A quantum dot of 14 unit cubes in three layers

Layer 1:
· · A
B C D
E · ·

Layer 2:
· · F
G H I
J K ·

Layer 3:
· · ·
L M ·
N · ·

Layers are stacked along z, with x to the right and y up the page. Bound the lowest eigenvalue λ of the continuum −∇² in the union of A to N, with ψ = 0 on its surface. Is the seven-point finite-difference eigenvalue a bound here?

Bounds are rounded outwards (lower ones down, upper ones up). Gaps come from the printed bounds.

Enlarging the dot lowers λ, so the enclosing 3×3×3 box gives λ ≥ π²(1/9 + 1/9 + 1/9) ≥ 3.289. The ball of the same volume 14, with a radius just under 1.4952, lies lower too (Faber–Krahn), so λ ≥ π²/1.4952² ≥ 4.414. Along a wall-to-wall chord of length ℓ, the kinetic energy is at least π²/ℓ² per unit probability. Summed over the axis-parallel chords through a point, 1/ℓ² is 1/9 + 1/9 + 1/4 = 17/36 in B, G and H; 1/9 + 1/4 + 1/4 = 11/18 in D, I, J and L; 1/9 + 1/9 + 1 = 11/9 in C; 1/9 + 1/4 + 1 = 49/36 in E, M and N; 1/4 + 1/4 + 1 = 3/2 in A, F and K. So λ ≥ 17π²/36 ≥ 4.660.

A plane section, which costs at least its own lowest level (certified separately), can replace two of the chords. Each cube then pays for its section and for the chord normal to it.

normal | sections and their lower bounds | a cheapest cube | λ ≥
x | BEGJLN 3.56; ADFI 4.93; CHKM 8.10 | B: 3.56 + π²/9 | 4.65
y | BCDGHILM 2.72; EJKN 8.10; AF 12.33 | B: 2.72 + π²/4 | 5.18
z | FGHIJK 4.66; ABCDE 8.98; LMN 9.58 | G: 4.66 + π²/9 | 5.75

The inscribed 3×1×2 box BCDGHI gives λ ≤ 49π²/36 ≤ 13.44. A better trial state mixes the normalized ground states of four boxes, each extended by zero: u₁ on BCDGHI (3×1×2, level 13.44), u₂ on BCGHLM (2×1×3, level 13.44), u₃ on BEGJLN (1×2×3, level 13.44) and u₄ on GHJK (2×2×1, level 14.81). Where they overlap, (∫uᵢuⱼ, ∫∇uᵢ·∇uⱼ) is (0.656, 7.92) for u₁u₂; (0.174, 0.812) for u₁u₃; (0.291, 1.77) for u₁u₄; (0.360, 2.18) for u₂u₃; (0.429, 2.60) for u₂u₄ and u₃u₄. These are rounded to the safe side, and ψ = 3u₁ + 9u₂ + 10u₃ + 8u₄ has ∫ψ² ≥ 509.048 and ∫|∇ψ|² ≤ 5245.6, so λ ≤ 10.31.

Hersch's method gives each shared face its own number p, and adds p∫ψ² over that face to the energy on one side and −p∫ψ² on the other, which changes nothing in total. Each cube then separates into intervals with these Robin coefficients at their ends (∞ at walls), and λ is at least the lowest cube's level. The table gives each interval's two coefficients and its ground state, with rounded constants and coordinates measured within the cube, and adds up the exact levels, each rounded down.

cube | x ends: ground state | y | z | level ≥
A | (∞, ∞): sin(πx) | (−1.9, ∞): sinh(1.80(1−y)) | (∞, −0.4): sin(1.26z) | 9.86 − 3.24 + 1.59 = 8.21
B | (∞, 0.6): sin(1.88x) | (1, ∞): sin(2.03(1−y)) | (∞, −0.9): sin(0.542z) | 3.53 + 4.11 + 0.29 = 7.93
C | (−0.6, 0.2): cosh(0.772(1−x) + 0.26) | (∞, ∞): sin(πy) | (∞, −1.4): sinh(1.14z) | −0.60 + 9.86 − 1.31 = 7.95
D | (−0.2, ∞): sin(1.43(1−x)) | (∞, 1.9): sin(2.27y) | (∞, −0.7): sin(0.921z) | 2.05 + 5.14 + 0.84 = 8.03
E | (∞, ∞): sin(πx) | (∞, −1): y | (∞, −1.5): sinh(1.29z) | 9.86 − 1.66 = 8.20
F | (∞, ∞): sin(πx) | (−2.3, ∞): sinh(2.25(1−y)) | (0.4, ∞): sin(1.79(1−z)) | 9.86 − 5.06 + 3.20 = 8.00
G | (∞, 0.2): sin(1.69x) | (0.5, ∞): sin(1.84(1−y)) | (0.9, 1): cos(1.28z − 0.61) | 2.85 + 3.37 + 1.63 = 7.85
H | (−0.2, 1.4): sin(0.805(1−x) + 0.52) | (1.6, ∞): sin(2.20(1−y)) | (1.4, 1.8): cos(1.58z − 0.73) | 0.64 + 4.83 + 2.48 = 7.95
I | (−1.4, ∞): sinh(1.14(1−x)) | (∞, 2.3): sin(2.35y) | (0.7, ∞): sin(1.92(1−z)) | −1.31 + 5.50 + 3.68 = 7.87
J | (∞, 1): sin(2.03x) | (∞, −0.5): sin(1.17y) | (1.5, 1.5): cos(1.54z − 0.77) | 4.11 + 1.35 + 2.37 = 7.83
K | (−1, ∞): (1−x) | (∞, −1.6): sinh(1.43y) | (∞, ∞): sin(πz) | −2.04 + 9.86 = 7.82
L | (∞, 0.7): sin(1.92x) | (1.1, ∞): sin(2.06(1−y)) | (−1, ∞): (1−z) | 3.68 + 4.24 = 7.92
M | (−0.7, ∞): sin(0.921(1−x)) | (∞, ∞): sin(πy) | (−1.8, ∞): sinh(1.68(1−z)) | 0.84 + 9.86 − 2.82 = 7.88
N | (∞, ∞): sin(πx) | (∞, −1.1): sinh(0.553y) | (−1.5, ∞): sinh(1.29(1−z)) | 9.86 − 0.31 − 1.66 = 7.89

Hence λ ≥ 7.82, set by K, which beats the planes' 5.75. Subdividing tightens this. Each row below uses the optimal p on its grid for the lower bound, and Rayleigh–Ritz with piecewise triquadratic functions for the upper one. Graded parts grow as 1:3:5 from both ends.

parts per side | numbers p | functions | lower | upper | gap/upper | time
1 | 20 | 41 | 7.92 | 9.11 | 13% | 10 ms
2 equal | 248 | 579 | 8.14 | 8.90 | 8.5% | 60 ms
4 equal | 2336 | 5831 | 8.43 | 8.81 | 4.3% | 0.6 s
4 graded | 2336 | 5831 | 8.53 | 8.78 | 2.8% | 0.7 s
6 graded | 8280 | 21131 | 8.63 | 8.77 | 1.6% | 5.4 s

On a box, the seven-point Laplacian always underestimates λ. On this region it gives, in floating point:

spacing | inner points | eigenvalue | verdict
1/2 | 41 | 9.10 | too high
1/3 | 206 | 9.14 | too high
1/4 | 579 | 9.07 | too high
1/6 | 2285 | 8.97 | too high
1/8 | 5831 | 8.91 | too high

So it is not a lower bound here.